The best order of 9 unequal inverse-square repellers on a ring

9 classical particles move on a circle of radius 1: 6 of kind A (charge q = 1) and 3 of kind B (charge q = 4). A pair at chord distance r adds qq′/r². Find the order in the ground state, and enclose its energy E₀.

Bounds, including the cost of other orders, are rounded outwards (lower ones down, upper ones up) after allowing for numerical error, which can move even a round value, and the closest rival's energy is rounded down and its slack up. Percentages come from the printed bounds.

Clusters first. Each pair is best off diametrically opposite, which gives AA 15 × 0.25, AB 18 × 1, BB 3 × 4. So E₀ ≥ 33.75. The sum of a triple's three such pair energies has the minimum (certified as below) AAA 1.000 (×20), AAB 2.843 (×45), ABB 7.464 (×18), BBB 16.000 (×1). Each pair lies in 7 triples, and dividing the total by 7 gives E₀ ≥ 42.61. The 126 clusters of 4, divided by 21, give 51.23. The 126 clusters of 5, divided by 35, give 60.02.

In a fixed cyclic order a pair's angle θ stays between 0 and 2π, and with r = 2 sin(θ/2) its energy has a second derivative of at least (1/8)qq′. Under shifts δ with Σqδ = 0, the pairs' Taylor terms ½ × (1/8)qq′(δ − δ′)² add up to (9/8)Σqδ², as Σq = 18. So trial angles with net torques G (per radian) bound their whole order by E ≥ E_trial − Σ (2/9)G²/q. Take AABAABAAB at 0, 30.2, 75.1, 120, 150.2, 195.1, 240, 270.2, 315.1 degrees. For each later particle, a row gives the distance, the pair energy and the torque on that particle, each calculated from the angles.
A₁ | 0.521, 3.68391, 13.6532 | 1.2189, 2.69227, 3.5023 | 1.7321, 0.33333, 0.1925 | 1.9328, 0.2677, 0.0712 | 1.9827, 1.01757, −0.1349 | 1.7321, 0.33333, −0.1925 | 1.4117, 0.50175, −0.5035 | 0.7638, 6.8573, −16.5959
A₂ | 0.7638, 6.8573, 16.5959 | 1.4117, 0.50175, 0.5035 | 1.7321, 0.33333, 0.1925 | 1.9827, 1.01757, 0.1349 | 1.9328, 0.2677, −0.0712 | 1.7321, 0.33333, −0.1925 | 1.2189, 2.69227, −3.5023
B₃ | 0.7638, 6.8573, 16.5959 | 1.2189, 2.69227, 3.5023 | 1.7321, 5.33333, 3.0792 | 1.9827, 1.01757, 0.1349 | 1.9827, 1.01757, −0.1349 | 1.7321, 5.33333, −3.0792
A₄ | 0.521, 3.68391, 13.6532 | 1.2189, 2.69227, 3.5023 | 1.7321, 0.33333, 0.1925 | 1.9328, 0.2677, 0.0712 | 1.9827, 1.01757, −0.1349
A₅ | 0.7638, 6.8573, 16.5959 | 1.4117, 0.50175, 0.5035 | 1.7321, 0.33333, 0.1925 | 1.9827, 1.01757, 0.1349
B₆ | 0.7638, 6.8573, 16.5959 | 1.2189, 2.69227, 3.5023 | 1.7321, 5.33333, 3.0792
A₇ | 0.521, 3.68391, 13.6532 | 1.2189, 2.69227, 3.5023
A₈ | 0.7638, 6.8573, 16.5959
particle | G | slack
A₁ | 0.0076 | 1.3×10⁻⁵
A₂ | −0.0076 | 1.3×10⁻⁵
B₃ | 0 | 0
A₄ | 0.0076 | 1.3×10⁻⁵
A₅ | −0.0076 | 1.3×10⁻⁵
B₆ | 0 | 0
A₇ | 0.0076 | 1.3×10⁻⁵
A₈ | −0.0076 | 1.3×10⁻⁵
B₉ | 0 | 0
The rows' pair energies sum to 15.68716 + 12.00325 + 22.25137 + 7.99478 + 8.70995 + 14.8829 + 6.37618 + 6.8573. The minimum for AABAABAAB is therefore in [94.7628, 94.7629].

trial for AABAABAAB | lower | upper | gap/E₀
equal spacing | −226 | 100 | 344%
equilibrium rounded to 5° | 94.55 | 94.77 | 0.23%
equilibrium rounded to 1° | 94.55 | 94.77 | 0.23%
equilibrium rounded to 0.1° | 94.762823 | 94.762900 | 8.1×10⁻⁵%
Measured from the final upper bound, the cluster bounds leave 64%, 55%, 46% and 37%.

The closest rival, AAABAABAB, taken at 0, 29.4, 58.8, 103.2, 148.1, 178.2, 223.2, 269.4, 315.5, has the torques −0.01548, 0.02457, −0.01229, 0.09011, −0.20309, 0.16606, 0.00605, −0.0678, 0.01188, so it can't go below its energy less its slack, 94.995 − 0.017 = 94.978. Certifying all 7 orders (up to rotation and reflection) at their equilibria, in interval arithmetic, took 0.02 s.
rank | order | spacings, each to the nearest degree | E, at least
1 | AABAABAAB | 30, 45, 45, 30, 45, 45, 30, 45, 45 | 94.762898
2 | AAABAABAB | 29, 29, 44, 45, 30, 45, 46, 46, 45 | 94.995
3 | AAAABABAB | 29, 29, 29, 44, 46, 46, 46, 46, 44 | 95.338
4 | AAABAAABB | 29, 29, 44, 44, 29, 29, 45, 65, 45 | 95.92
5 | AAAABAABB | 29, 29, 29, 44, 45, 30, 45, 65, 44 | 96.03
6 | AAAAABABB | 29, 28, 28, 29, 44, 46, 46, 65, 44 | 96.44
7 | AAAAAABBB | 29, 28, 28, 28, 29, 44, 65, 65, 44 | 97.63
The first equilibrium's energy is at most 94.762899. So 94.762898 ≤ E₀ ≤ 94.762899, and the ground state is AABAABAAB. Any inequivalent order costs at least 0.23 more, about 0.24% of E₀.